The dipole moment μ_y of thionyl chloride from density matrices under an energy cap

Thionyl chloride, Cl₂OS, has the SMILES ClS(Cl)=O, whose order numbers its heavy atoms. The conformer taken has these (x, y, z) in Å and their images under x → −x: Cl1 (1.57, −0.17, 0.89), S2 (0, 0.54, −0.27), O4 (0, −0.20, −1.51). Ĥ is the Coulomb Hamiltonian of 10 electrons (48 more are frozen) in 8 orbitals: 9a″² 17a′² 10a″² 11a″² 18a′² of Hartree–Fock (RHF) in cc-pVDZ, and the 3 virtual combinations closest to the STO-3G space. Its rounded integrals define a finite-basis problem, not the continuum one. Energies are in mEh, with totals counted from E(RHF) = −1391.319 Eh. The Fock levels are 9a″ −521, 17a′ −502, 10a″ −483, 11a″ −477, 18a′ −435 (29% on O4), 19a′ 105 (50% on S2), 12a″ 129 (56% on S2) and 20a′ 452 (58% on S2). Percentages are uncertified weights of orbitals on atoms and, below, of vectors in excitations i → a of the RHF determinant (only the largest are listed).

ψ is the lowest of 600 ¹A′ states (in Cs), and A is the dipole moment μ_y, Σqy over all charges q, about the centre of nuclear charge (in D). Operators are projected on these states. Enclose ⟨A⟩ in ψ by semidefinite programs over the 580 elements of the one- and two-electron density matrices, given the electron number N, the spin S and an upper bound U on the energy. Bounds are rounded outwards. Widths are taken from the printed bounds; other table entries, intermediate steps and diagnostics use unrounded values.

The one-electron matrix of A has the rounded eigenvalues −1.68, −1.24, −0.99, 0.51, 0.62, 0.81, 0.89, 0.94, and the frozen electrons add −3.05. Filling the unrounded ones from either end with 5 pairs gives A₋ = −8.7 ≤ A ≤ A₊ = 4.5. Shell by shell, RHF gives −3.0484 (frozen electrons) + 2×0.8966 (9a″) + 2×0.6982 (17a′) + 2×0.6483 (10a″) + 2×0.8691 (11a″) − 2×0.6841 (18a′) ≈ 1.808. Every state has ⟨O†O⟩ ≥ 0 for O ~ aa (D), a†a† (Q) and a†a (G), and ⟨O†O + OO†⟩ ≥ 0 for aaa (T1) and a†aa (T2). For O ~ a†a that keep its spin and spatial symmetry, the eigenstate ψ also obeys 12 Brillouin equations ⟨[Ĥ, O]⟩ = 0 (B) and, being the lowest, stability, ⟨[O†, [Ĥ, O]]⟩ ≥ 0 (St). So ⟨A⟩ lies between the extremes of A over all density matrices that pass these tests and have ⟨Ĥ⟩ ≤ U; no gap is needed. With U = −26.43, from full CI, verified dual solutions give these intervals, whose widths are in units of 0.0165, the distance from RHF's 1.8079 to the uncertified true 1.7914:
conditions | largest block | seconds | energy ≥ | ⟨A⟩ | width
D and occupations ≤ 2 | 20 | 0.33 | −3737 | [−8.0, 4.5] | 760
DQ | 20 | 0.51 | −107 | [0.1, 2.8] | 160
DQG | 32 | 1.1 | −27.9 | [1.65, 1.92] | 16
DQG + B | 32 | 1.1 | −27.9 | [1.741, 1.817] | 4.6
DQG + T1 + T2 | 256 | 36 | −26.502 | [1.763, 1.819] | 3.4
DQG + T1 + T2 + B | 256 | 33 | −26.502 | [1.783, 1.799] | 0.97

B removes 72% of the DQG width. It cannot raise the energy bound, since the relaxed set is closed under orbital rotations. T1 and T2 take the distance from that bound to U from 1.47 to 0.072, for which a square-root law predicts a width of 0.27×√(0.072/1.47) ≈ 0.060; it is 0.056. Keeping occupations between 0 and 2, DQG + B gives [1.72, 1.83] without D, [1.67, 1.84] without Q and [0.3, 2.1] without G.

On states of this N and S, with the squares O†O sorted by O's spin, the DQG certificates read, with rounded multipliers, A − 1.65 ⪰ 0.0419(U − Ĥ) + squares, whose mean in ψ includes 55% from singlet G, 17% from triplet G and 12% from singlet Q; and 1.92 − A ⪰ 0.0442(U − Ĥ) + squares, whose mean in ψ includes 55% from singlet G, 18% from triplet G and 11% from triplet Q. DQG's extreme one-electron density matrices (uncertified) differ most in:
element | of A | at the minimum | in ψ | at the maximum
18a′–19a′ | 0.6 | −0.046 | 0.030 | 0.107
18a′–20a′ | 0.27 | −0.006 | 0.015 | 0.043
11a″–12a″ | 0.09 | −0.017 | 0.003 | 0.018
17a′–20a′ | 0.19 | −0.045 | −0.030 | −0.023
The minimum has |⟨[Ĥ, O]⟩| = 55 for the rotation of 18a′ into 19a′, and a violated doublet T2 condition, led by a†(10a″) a(18a′) a(19a′). The maximum has |⟨[Ĥ, O]⟩| = 56 for the rotation of 18a′ into 19a′, and a violated doublet T2 condition, led by a†(10a″) a(18a′) a(19a′).

Looser caps give these intervals, beside the extremes over genuine states under the same cap:
cap U | all ¹A′ states (uncertified) | DQG | DQG + B | DQG + B + St
none | – | [−8.7, 4.5] | [−8.0, 2.9] | [−5.5, 2.6]
0 (RHF) | [1.3, 2.4] | [1.2, 2.4] | [1.50, 1.91] | [1.50, 1.91]
−25.8 (CISD) | [1.71, 1.87] | [1.63, 1.94] | [1.731, 1.823] | [1.731, 1.823]
−26.43 (full CI) | [1.781, 1.802] | [1.65, 1.92] | [1.741, 1.817] | [1.741, 1.817]

Under the RHF and CISD caps, DQG + B gives a narrower interval than perfect knowledge of which density matrices belong to states would. With no cap, B and St leave 61% of DQG's interval, and B alone 83%. The RHF value, 1.8079, is first excluded by DQG + T1 + T2 + B, and that proves that correlation in this space lowers ⟨A⟩ by 0.008 to 0.025 D. ⟨A⟩ is positive, as DQ is the first to prove.